Zero-point energy of ²⁷Al⁸⁰Se from local energies

The ²Σ⁺ state of ²⁷Al⁸⁰Se, not rotating and with electron spin ignored, is modelled in cm⁻¹ on the whole line by

H = −2.139 d²/dx² + V, V = 24530y² + 500y⁴, y = 1 − e⁻ˣ < 1.

Here x = 1.6(r − 2.177) for a bond length r in Å, and the reduced mass 20.171 u gives the kinetic coefficient K = 2.139. V was fitted to B3LYP/def2-TZVPP energies from 1.96 to 2.51 Å (rms error 6 cm⁻¹ about its unrounded minimum) and made to keep a single well outside that range; the rounded numbers define H.

Enclose the lowest eigenvalue E₀, and test the spectroscopic formulas for ²⁷Al⁸⁰Se against it. All claims are about this model, not about experiment.

Bounds, including any figure marked "at least", are rounded outwards (lower ones down, upper ones up). Slacks and percentages come from the printed numbers.

Expanding, V = 24530(x² − x³ + 0.6037x⁴ + …). Perturbation theory then gives levels Y₀₀ + ωₑ(v + ½) − ωₑxₑ(v + ½)², with ωₑ = 2√(2.139·24530) = 458.125179, ωₑxₑ = 2.073600 and Dunham's constant Y₀₀ = 0.016350.

A Morse curve D(y − η)² has levels (2v + 1)√(KD)(1 − η) − K(v + ½)². With D = 24535 and η = 0, V minus that curve is about −5y² + 500y⁴, which is at least −0.013 (lowest at y = 0.071). So

E₀ ≥ √(2.139·24535) − 2.139/4 − 0.013 ≥ 228.538.

For A = d/dx + W(y), H = K A†A + U with U = V − KW² + K(1 − y)dW/dy, so E₀ ≥ min U. A linear W repeats the Morse comparison. A term wy² in W keeps U bounded below for |w| < √(500/2.139) = 15.3. Take

W = −0.5 + 107.1y,
U ≈ 228.5522 − 5.207y² + 500y⁴.

U has minima 228.5386 at y = −0.072 and 228.5386 at y = 0.072, so E₀ ≥ 228.538. That is no real gain over the Morse bound. It is still 0.022 under the best upper bound below, 228.5604268. In an uncertified grid solution the discarded K⟨A†A⟩ accounts for under 10⁻⁵ cm⁻¹, and the rest is the mean of U above the bound.

From above, take φ = exp(−106.6x − 107.1e⁻ˣ). Integrating by parts, 214.2⟨yⁿ⁺¹⟩ = (1 − n)⟨yⁿ⟩ + n⟨yⁿ⁻¹⟩, so ⟨y⟩ = 0.004669, ⟨y²⟩ = 0.0046685340803, ⟨y³⟩ = 2.180×10⁻⁵ and ⟨y⁴⟩ = 6.518213×10⁻⁵. The kinetic energy is 2.139·106.6/2, and

E₀ ≤ ⟨H⟩ ≈ 114.00870000 + 114.51914099 + 0.03259106, at most 228.5604321.

The local energy Hφ/φ ≈ 228.552 − 5.207y² + 500y⁴ has variance σ² = 0.0065844. Also V ≥ 24500y², which puts E₁ above 681.9. Temple's inequality, E₀ ≥ ⟨H⟩ − σ²/(E₁ − ⟨H⟩), then lowers ⟨H⟩ by 0.0065844/(681.9 − 228.5604321) ≈ 0.00001452, to E₀ ≥ 228.5604175.

Now multiply φ by a polynomial F(y). Any positive ψ gives Barta's bound E₀ ≥ min Hψ/ψ, which is the factorization with W = −ψ′/ψ; a linear program chooses F for it. Temple's bound uses the F of lowest energy (Ritz's). Each slack is the distance below 228.5604268, relative to the anharmonic shift |E₀ − ωₑ/2| = 0.502.

degree ≤ | Barta | slack | Temple | slack | Ritz (upper) | time
0 | 228.538 | 4.5% | 228.5604175 | 0.0019% | 228.5604321 | 200 ms
2 | barely better | – | 228.5604218 | 0.0010% | 228.5604283 | 400 ms
4 | barely better | – | 228.5604266 | 4.0×10⁻⁵% | 228.5604268 | 500 ms
6 | 228.56012 | 0.061% | 228.5604267 | 2.0×10⁻⁵% | 228.5604268 | 700 ms
8 | 228.5604225 | 0.00086% | 228.5604267 | 2.0×10⁻⁵% | 228.5604268 | 1.4 s

Barta's certificate for degree ≤ 6 is F = 1 + 9.55×10⁻⁵ y − 0.001867y² + 0.00207y³ − 0.2724y⁴ − 0.21y⁵. Its local energy dips to 228.560143 at y = −0.130, 228.560133 at y = −0.006 and 228.560130 at y = 0.109, while φ has an rms width of 0.068 in y. Sturm's theorem shows that neither F nor (H − 228.56012)(Fφ)/φ has a root with y ≤ 1.

Barta's bound passes Temple's for φ alone at degree 8. For ²⁷Al⁸⁰Se the best enclosure is 228.5604267 ≤ E₀ ≤ 228.5604268 cm⁻¹. Hence ωₑ/2 = 229.063 is too high by at least 0.50, ωₑ/2 − ωₑxₑ/4 = 228.5442 is too low by at least 0.016 and ωₑ/2 − ωₑxₑ/4 + Y₀₀ = 228.560540 is too high by at least 0.00011.

Gaps and ratios use the printed bounds unless stated. Intermediate decimals and uncertified values are each rounded from full precision, but the tested formulas use the printed constants. The final lower bound is the table's at degree 6, and the worked certificates are lower rungs.